Band bottom of a tetragonal array of quantum dots with space group P4/nmm

A particle in the infinite continuum has H = −∇²/(4π²) + V. The cell is spanned by perpendicular vectors of lengths 1, 1 and 0.8. With centres in fractional coordinates, V = −20 in balls of radius 0.12 centred at (0, 1/4, 0.55), (0, 3/4, 0.45), (1/4, 0, 0.55), (1/4, 1/2, 0.55), (1/2, 1/4, 0.55), (1/2, 3/4, 0.45), (3/4, 0, 0.45) and (3/4, 1/2, 0.45); and V = 0 elsewhere. Bound its least energy E₀.

Bounds are rounded outwards (lower ones down, upper ones up), and each term in a sum's upper bound is rounded up. Percentage widths come from the printed numbers.

The balls fill f = 8×(4π/3)×0.12³/0.8 ≈ 0.072382 of the cell. So ⟨V⟩ ≈ −1.448, its variance is σ² ≈ 26.857, and −20 ≤ E₀ ≤ −1.44. Wave vectors are listed in the reciprocal basis, so exp(2πi G·r) is periodic for integers G = (h, j, l), and |G|² = h² + j² + 1.5625l². The ground state is periodic, and every wave but the constant has kinetic energy t = |G|² ≥ 1. Temple's bound fails, since 1 − 20 doesn't exceed ⟨V⟩. Capping all those t at 1 lowers H to 1 + V minus the projector on the constant. So E is a lower bound if 1 + V − E is positive, with harmonic mean at least 1. At E = −19.08 that mean is 1/(0.072382/0.08 + 0.927618/20.08) ≈ 1.052.

The Fourier coefficients are V(G) = V f F S, where F = 3(sin x − x cos x)/x³ at x = 2π|G| × radius, and S is the mean of exp(−2πi G·r) over the centres. Let w sum |V(G)|² over a set of equivalent G, so that by Parseval the w total σ². Among the first shells, it vanishes for (1, 0, 0), (1, 1, 0), (1, 1, 1), (2, 0, 0), (2, 1, 0) and (2, 0, 1). Off the constant, H ≥ t − 20, so by the Schur complement any E below −19 with Σ w/(t − 20 − E) ≤ ⟨V⟩ − E is a lower bound. Try E = −19.01, with F and w calculated from unrounded values:

G | count | t | x | F | S | w | w/(t − 0.99) ≤
(0, 0, 1) | 2 | 1.5625 | 0.94 | 0.914 | −0.951 | 3.167 | 5.532
(1, 0, 1) | 8 | 2.5625 | 1.21 | 0.862 | 0.155 | 0.297 | 0.189

The remaining 23.393, or 87% of σ², has t ≥ 6.25 and adds at most 4.448. The total, 10.169, is under ⟨V⟩ − E ≥ 17.562, so E₀ ≥ −19.01, which beats −19.08.

In real space, cut out a ball of radius 0.176 around each dot, with a free (Neumann) wall, which can only lower the energy. These don't overlap, and H ≥ 0 between them. At E = −11.13 the radial solution sin(qr)/r has q ≈ 18.713, no node, and u′/u ≈ −23.30 at r = 0.12. The outer solution, with decay rate 20.962 and no slope at the wall, has the lower value −23.31 there. Joined, they make a positive u with Hu ≥ Eu, so E₀ ≥ −11.13, which is better than −19.01.

Now keep all waves below t = Λ, and write [g] for a function's matrix in them. Schur's bound subtracts ([V²] − [V]²)/(Λ − 20 − E) from [V]. Capping the kinetic energy at Λ replaces [V] by [1/(Λ + V − E)]⁻¹ − Λ + E, since a positive g is at least [1/g]⁻¹. Either way, E is a lower bound if t plus that matrix has no eigenvalue below E.

waves | Λ | Ritz (upper) | Schur | capped | width/(⟨V⟩ − E₀) | time
1 | 1 | −1.44 | −20.42 | −19.08 | 202% | 6 ms
19 | 3.56 | −3.00 | −20.06 | −16.99 | 160% | 9 ms
47 | 6.25 | −4.64 | −20.16 | −15.02 | 119% | 14 ms
153 | 13 | −7.39 | −16.53 | −12.19 | 55% | 60 ms
395 | 24.25 | −9.84 | −12.15 | −10.99 | 13% | 0.3 s
1011 | 45 | −10.19 | −10.73 | −10.61 | 4.8% | 3.2 s

So −10.61 ≤ E₀ ≤ −10.19. The table's percentages take ⟨V⟩ − E₀ as 8.742. From 153 waves on, the width falls about as Λ^−2.0. The Ritz state has kinetic energy 6.4, and 83% of its weight in the balls, which fill 7.2%.

Second-order perturbation theory has Σw/t ≈ 2.027 + 0.116, plus at most 3.743. Its energy, in [−7.34, −3.59], is provably too high.

At other strengths:

V scaled by | ⟨V⟩ | capped, one wave | E₀ from 395 waves
−1 | 1.45 | 0.06 | [0.343, 0.373]
0.25 | −0.36 | −4.09 | [−0.820, −0.772]
1 | −1.45 | −19.08 | [−10.99, −9.84]
4 | −5.79 | −79.08 | [−69.2, −61.9]